50 electrons with spin and two valleys in a two-dimensional parabolic dot

N = 50 electrons with spin and two valleys have H = Σ½(pᵢ² + rᵢ²) + ΣV(rᵢⱼ) on ℝ², in oscillator units, with V = 1/r for each of 1225 pair distances r. E is the ground-state energy.

Bounds are rounded outwards (lower ones down, upper ones up), and the constants in the tangent and Onsager bounds in the safe direction; a tiny safety margin can shift even round values. Gaps come from the printed numbers.

Filling shells gives 4 × 1 + 8 × 2 + 12 × 3 + 16 × 4 + 10 × 5 = 170 for V = 0, of which 169 is internal. Keeping fractions x of the internal kinetic energy and y of the trap leaves 169√(xy).

Tangent: convexity in r² gives 1/r ≥ 3/(2 × 3.95) − r²/(2 × 3.95³). Over 1225 pairs that uses 50 × 1/3.95³ ≤ 0.81130 of the trap, so E ≥ 1 + 169√0.18870 + 1837.5/3.95, at least 539.60.

Pairs: give them 0.3 of the kinetic energy and 0.87 of the trap, as 0.6p²/50 + 0.87r²/100 + 1/r each. Its levels are certified to be at least 0.4063 if even and 0.4071 if odd, and the Young diagram [4¹²,2] allows the most even pairs, (1225 − 215)/2 = 505. So E ≥ 1 + 169√(0.7 × 0.13) + 505 × 0.4063 + 720 × 0.4071 ≥ 550.27. Giving them everything, as Hall and Post do, yields 544.11.

Onsager: centre a countercharge 50 on the centre of mass, ρ = 0, with surface density ∝ √(5.15² − ρ²). In the plane its potential is at least 37.5π(1 − ρ²/53.045)/5.15, and its self-energy is 750π/5.15. Spreading each electron on a sphere of radius 5.15/√150 costs at most √150/5.15. As field energy is positive, ΣV + 0.86251 × ½Σρᵢ² ≥ 1 × (686.270 − 118.908) up to rounding, so E ≥ 1 + 169√0.13749 + 567.362, at least 631.02.

From above, average the C(20, 10) determinants of least quanta at internal frequency Ω. By relative quanta q, with 1/r in units of √(πΩ/2):
q | pairs | ⟨1/r⟩ | product
0 | 379005/2432 | 1 | 155.841
1 | 24025/76 | 1/2 | 158.059
2 | 56565/304 | 1/2 | 93.035
3 | 78025/304 | 3/8 | 96.248
4 | 140025/1216 | 3/8 | 43.182
5 | 18825/152 | 5/16 | 38.703
6 | 6195/152 | 5/16 | 12.736
7 | 8225/304 | 35/128 | 7.398
8 | 8505/2432 | 35/128 | 0.956
The sum is 606.158, so the energy is 1 + 84.5(Ω + 1/Ω) + 759.706√Ω, and Ω = 0.34 gives E ≤ 721.25.

Relative to the shift 721.25 − 170, the gaps are 33% for the tangent, 31% for pairs and 16% for Onsager, so 631.02 ≤ E ≤ 721.25.

For other N:
N | free | tangent point | tangent bound | radius | Onsager | Ω | upper
25 | 60 | 3.2 | 170.35 | 4.2 | 186.53 | 0.38 | 225.42
49 | 165 | 3.95 | 521.82 | 5.15 | 609.25 | 0.34 | 697.30
51 | 175 | 4 | 557.54 | 5.2 | 653.16 | 0.34 | 745.50
100 | 476 | 4.9 | 1700.28 | 6.4 | 2090.39 | 0.3 | 2297.03